Temple and Schur bounds for Cu₄Fe₂ as a triangle with a dangling site on each vertex

Sites 1, 2, 4, 5 are Cu²⁺ (s = 1/2); sites 3, 6 are Fe³⁺ (s = 5/2). H = Σ J Sᵢ·Sⱼ over 6 bonds (model values, cm⁻¹):
J = 60 on 1–3, 2–3
J = 50 on 3–6
J = 30 on 1–2
J = 20 on 1–4, 2–5
Bound E(S), the lowest energy of total spin S, and find the ground state's spin.

Bounds are rounded outwards (lower ones down, upper ones up), and the squared elements w and the terms of Schur's sum are rounded up. Errors and differences come from the printed numbers.

With S(…) summing spins, H is H₀ = 30 S₁·S₂ + 50 S(1,2,6)·S₃ plus V = 10 S₁·S₃ + 20 S₁·S₄ + 10 S₂·S₃ + 20 S₂·S₅. If S(1,2), S(1,2,6), S(1,2,3,6) and S(1,2,3,5,6) have spins a, b, c and d, H₀ has Kambe's levels ε = 15 a(a+1) − 25 b(b+1) + 25 c(c+1) − 241.25. Piece by piece,
  10 S₁·S(3,4) ≥ −10×(1/2)×(3 + 1) = −20
  10 S₂·S(3,5) ≥ −10×(1/2)×(3 + 1) = −20
  10 S₁·S₄ ≥ −10×(1/2)×(1/2 + 1) = −7.5
  10 S₂·S₅ ≥ −10×(1/2)×(1/2 + 1) = −7.5
Pairs in several pieces get their full J: 2×10 = 20 on 1–4, 2–5. So V ≥ −20 − 20 − 7.5 − 7.5 = −55.

By Weyl, a sector's nth level is at least its nth ε − 55; ρ is this bound for n = 2. Its first Kambe state has ⟨H⟩ = η ≥ E, where each bond of V adds J × projection factors × the dot product of the groups it joins. V's squared elements w to other states follow from 6j symbols, and only nonzero ones are listed. Temple gives E ≥ η − Σw/(ρ − η) if η < ρ. The Schur complement gives E ≥ L if L < ρ and Σ w/(ε − 55 − L) ≤ η − L.

S = 0, 6 multiplets: (a, b, c, d) = (1, 7/2, 1, 1/2) at ε = −555, (0, 5/2, 0, 1/2) at −460, (1, 5/2, 0, 1/2) at −430, (0, 5/2, 1, 1/2) at −410, …
  η = −555 + 10×(1/7)×(−45/4) + 20×(3/7)×(−3/4) + 10×(1/7)×(−45/4) + 20×(9/28)×(−1) = −600, and ρ = −515.
  To (0, 5/2, 0, 1/2) at −460: w = (20 + 20)²×1/12 < 133.34
  Temple: E ≥ −600 − 133.34/85 ≥ −601.569.
  Schur: L = −601.541 works, as 133.34/86.541 ≤ 1.54078 ≤ 1.541.

S = 1, 14 multiplets: (a, b, c, d) = (1, 7/2, 1, 1/2) at ε = −555, (1, 7/2, 1, 3/2) at −555, (0, 5/2, 0, 1/2) at −460, (1, 7/2, 2, 3/2) at −455, …
  η = −555 + 10×(1/7)×(−45/4) + 20×(3/7)×(1/4) + 10×(1/7)×(−45/4) + 20×(9/28)×(−1) = −4140/7, between −591.4286 and −591.4285. The lowest ε is degenerate, so Weyl's E ≥ −610 stands.

S = 2, 16 multiplets: (a, b, c, d) = (1, 7/2, 1, 3/2) at ε = −555, (1, 7/2, 2, 3/2) at −455, (1, 7/2, 2, 5/2) at −455, (0, 5/2, 1, 3/2) at −410, …
  η = −555 + 10×(1/7)×(−45/4) + 20×(3/14)×(3/4) + 10×(1/7)×(−45/4) + 20×(9/28)×(1/2) = −4065/7, between −580.71429 and −580.71428, and ρ = −510.
  To (1, 7/2, 2, 3/2) at −455: w = (20 + 5×20)²×27/15680 < 24.796
  To (1, 7/2, 2, 5/2) at −455: w = 20²×81/1960 < 16.531
  To (1, 5/2, 1, 3/2) at −380: w = (4×10 + 20 + 4×10 + 20)²×25/2352 < 153.07
  To (0, 5/2, 2, 3/2) at −310: w = (20 − 5×20)²×1/3360 < 1.9048
  To (0, 5/2, 2, 5/2) at −310: w = 20²×1/140 < 2.8572
  To (1, 5/2, 2, 3/2) at −280: w = (20 + 5×20)²×1/4704 < 3.0613
  To (1, 5/2, 2, 5/2) at −280: w = 20²×1/196 < 2.0409
  Temple: E ≥ −580.71429 − 204.2612/70.71428 ≥ −583.603.
  Schur: L = −582.367 works, as 24.796/72.367 + 16.531/72.367 + 153.07/147.367 + 1.9048/217.367 + 2.8572/217.367 + 3.0613/247.367 + 2.0409/247.367 ≤ 0.34265 + 0.22844 + 1.0387 + 0.00877 + 0.01315 + 0.01238 + 0.00826 = 1.65235 ≤ 1.65271.

Diagonalization certifies −600.95041 ≤ E(0) ≤ −600.95040. Errors from that upper end, relative to η − E ≈ −600 + 600.9504 = 0.9504, with Schur and Ritz keeping the lowest Kambe states exactly:
  Weyl: ≥ −610 (952%)
  Temple: ≥ −601.569 (65%)
  1 state: ≥ −601.541 (62%), ≤ −600 (100%)
  2 to 3 states: ≥ −600.9516 (0.13%), ≤ −600.9459 (0.47%)
  5 states: ≥ −600.95071 (0.033%), ≤ −600.9491 (0.14%)
Second-order perturbation theory, −600 − 133.34/95 ≈ −601.404, is too low by 48% of η − E.

For other spins Weyl gives E(3) ≥ −510 from (1, 7/2, 2, 5/2), E(4) ≥ −360 from (1, 7/2, 3, 7/2), E(5) ≥ −160 from (1, 7/2, 4, 9/2), and no less for the rest. That leaves S = 0 and 1 open. With every sector diagonalized, E(0) ≤ −600.9504 and any other spin has E ≥ −594.6347, so 0 is lowest, by at least 6.3157 cm⁻¹.